Certified bond orders and charges of a seven-site cluster with 10 bonds in the extended Hubbard model

The seven sites have one orbital each, and the 10 bonds are 1–2–3–4–5, 6–7, 1–4, 1–5, 1–6, 1–7 and 3–5. The Hamiltonian is H = −t Σ hᵢⱼ + U Σ nᵢ↑nᵢ↓ + V Σ (nᵢ − 1)(nⱼ − 1), where hᵢⱼ = Σσ (c†ᵢσ cⱼσ + h.c.) hops along a bond. Here t = 1, U = 3 and V = 1 on the bonds, so energies are in units of t.

Consider the lowest state of this finite lattice model with six electrons and total spin S = Sᶻ = 0, or the equal mixture if there are several. We bound its expectation values of 12 local operators X, such as h₂₃, n₂, n₆↑n₆↓ and S₂·S₃. A bond's order is ⟨hᵢⱼ⟩/2.

Bounds are rounded outwards (lower ones down, upper ones up, after a tiny safety margin that can shift even round values). Ratios and percentages come from the printed numbers.

The one-electron levels are −3.105, −1.523, −0.313, 0.570, 1 (twice) and 2.370, so six free electrons close a shell below a gap of 0.883. Site by site, the frontier orbitals are (0.02, 0.82, 0.23, −0.37, −0.37, −0.03, −0.03) at −0.313 and (0.53, 0.22, −0.66, 0.08, 0.08, −0.34, −0.34) at 0.570. A Lanczos vector of spin 0 over 1225 determinants shows that the lowest singlet has ⟨H⟩ ≤ −7.5409, against −7.0875 for the best determinant found, a correlation energy of 0.4534. So that singlet's ⟨X⟩ lies between the least and greatest values over all moments that obey its ceiling on ⟨H⟩, make ⟨A†B⟩ a positive semidefinite matrix, and have ⟨A†Z⟩ = 0 for Z = Σnᵢ − 6 and the total Sᶻ and S⁺. They are also invariant under spin rotations and the four permutations of the sites that preserve H. A and B run over 1, cᵢσ, nᵢ, nᵢ↑nᵢ↓, cᵢ↑cᵢ↓ and the spins Sᵢ and the families below, together with adjoints, spin-rotated images and i ↔ j.

level | added | moments | ⟨H⟩ ≥ | room under the ceiling | room/correlation energy | seconds for all X
1 | nᵢ↓cᵢ↑ on the 7 sites | 126 | −8.7402 | 1.1993 | 265% | 0.8
2 | c†c and cc on all 21 pairs (the D, Q and G conditions); Sᶻᵢcⱼ↑ + S⁻ᵢcⱼ↓ on the 10 bonds | 482 | −7.6087 | 0.0678 | 15% | 6.6
3 | nᵢcⱼ↑ on the 10 bonds; c†ⱼ↓cᵢ↑cᵢ↓ on the 10 bonds; Sᶻᵢcₖ↑ + S⁻ᵢcₖ↓ on the 9 pairs i, k two bonds apart | 1098 | −7.5644 | 0.0235 | 5.2% | 40
4 | stationarity conditions, ⟨[H, A†B]⟩ = 0, true of any eigenstate, for A and B of the form cᵢ↑ or nᵢ↓cᵢ↑ | 1110 | −7.5636 | 0.0227 | 5.0% | 48

Each end of each interval on ⟨X⟩ has its own verified certificate.

X | free electrons | level 1 | level 2 | level 3 | level 4 | symmetry-averaged trial state
h₁₂ | 0.586 | [−1.10, 1.92] | [−0.11, 0.82] | [0.044, 0.553] | [0.158, 0.469] | 0.271
h₁₄ | 0.569 | [−0.49, 1.36] | [0.40, 0.98] | [0.585, 0.897] | [0.648, 0.826] | 0.762
h₁₆ | 1.140 | [0.08, 1.42] | [0.84, 1.19] | [0.942, 1.138] | [0.990, 1.083] | 1.062
h₂₃ | 1.351 | [−0.98, 2.01] | [1.06, 1.81] | [1.325, 1.737] | [1.374, 1.664] | 1.613
h₃₄ | 0.758 | [−0.44, 1.42] | [0.15, 0.65] | [0.230, 0.484] | [0.304, 0.441] | 0.330
h₂₃ − h₁₂ | 0.765 | [−2.45, 2.70] | [0.39, 1.80] | [0.874, 1.618] | [0.967, 1.463] | 1.342
n₁ | 0.726 | [0.21, 1.68] | [0.59, 0.98] | [0.655, 0.874] | [0.721, 0.820] | 0.744
n₂ | 1.520 | [0.19, 1.79] | [0.89, 1.31] | [0.979, 1.212] | [1.025, 1.154] | 1.105
n₂↑n₂↓ | 0.578 | [−0.01, 0.81] | [0.05, 0.36] | [0.106, 0.287] | [0.133, 0.244] | 0.201
n₆↑n₆↓ | 0.125 | [−0.01, 0.37] | [0.047, 0.130] | [0.0642, 0.1139] | [0.0839, 0.0951] | 0.0887
S₂·S₃ | −0.171 | [−0.74, 0.74] | [−0.57, −0.26] | [−0.535, −0.376] | [−0.504, −0.396] | −0.475
S₃·S₄ | −0.054 | [−0.70, 0.70] | [−0.089, 0.021] | [−0.048, 0.007] | [−0.044, 0.004] | −0.009

Level 2 proves that ⟨h₂₃⟩ > ⟨h₁₂⟩ and that the interaction lowers ⟨S₂·S₃⟩. Level 3 proves that the interaction lowers ⟨n₆↑n₆↓⟩. Subtracting level 4's intervals of h₂₃ and h₁₂ would give [0.905, 1.506], 1.21 times as wide as bounding the difference itself. Stationarity narrows the intervals by 13% for S₃·S₄ up to 77% for n₆↑n₆↓.

A worse trial state raises the ceiling. At level 3 the interval for h₁₂ then grows like this:

ceiling raised by | room | interval | width/√room
0 | 0.0235 | [0.044, 0.553] | 3.3
0.02 | 0.0435 | [−0.038, 0.656] | 3.3
0.07 | 0.0935 | [−0.178, 0.844] | 3.3
0.4 | 0.4235 | [−0.635, 1.514] | 3.3

From the first row to the third, the width goes as the room to the power 0.50, near the ½ expected if the least energy at fixed ⟨X⟩ is quadratic in ⟨X⟩.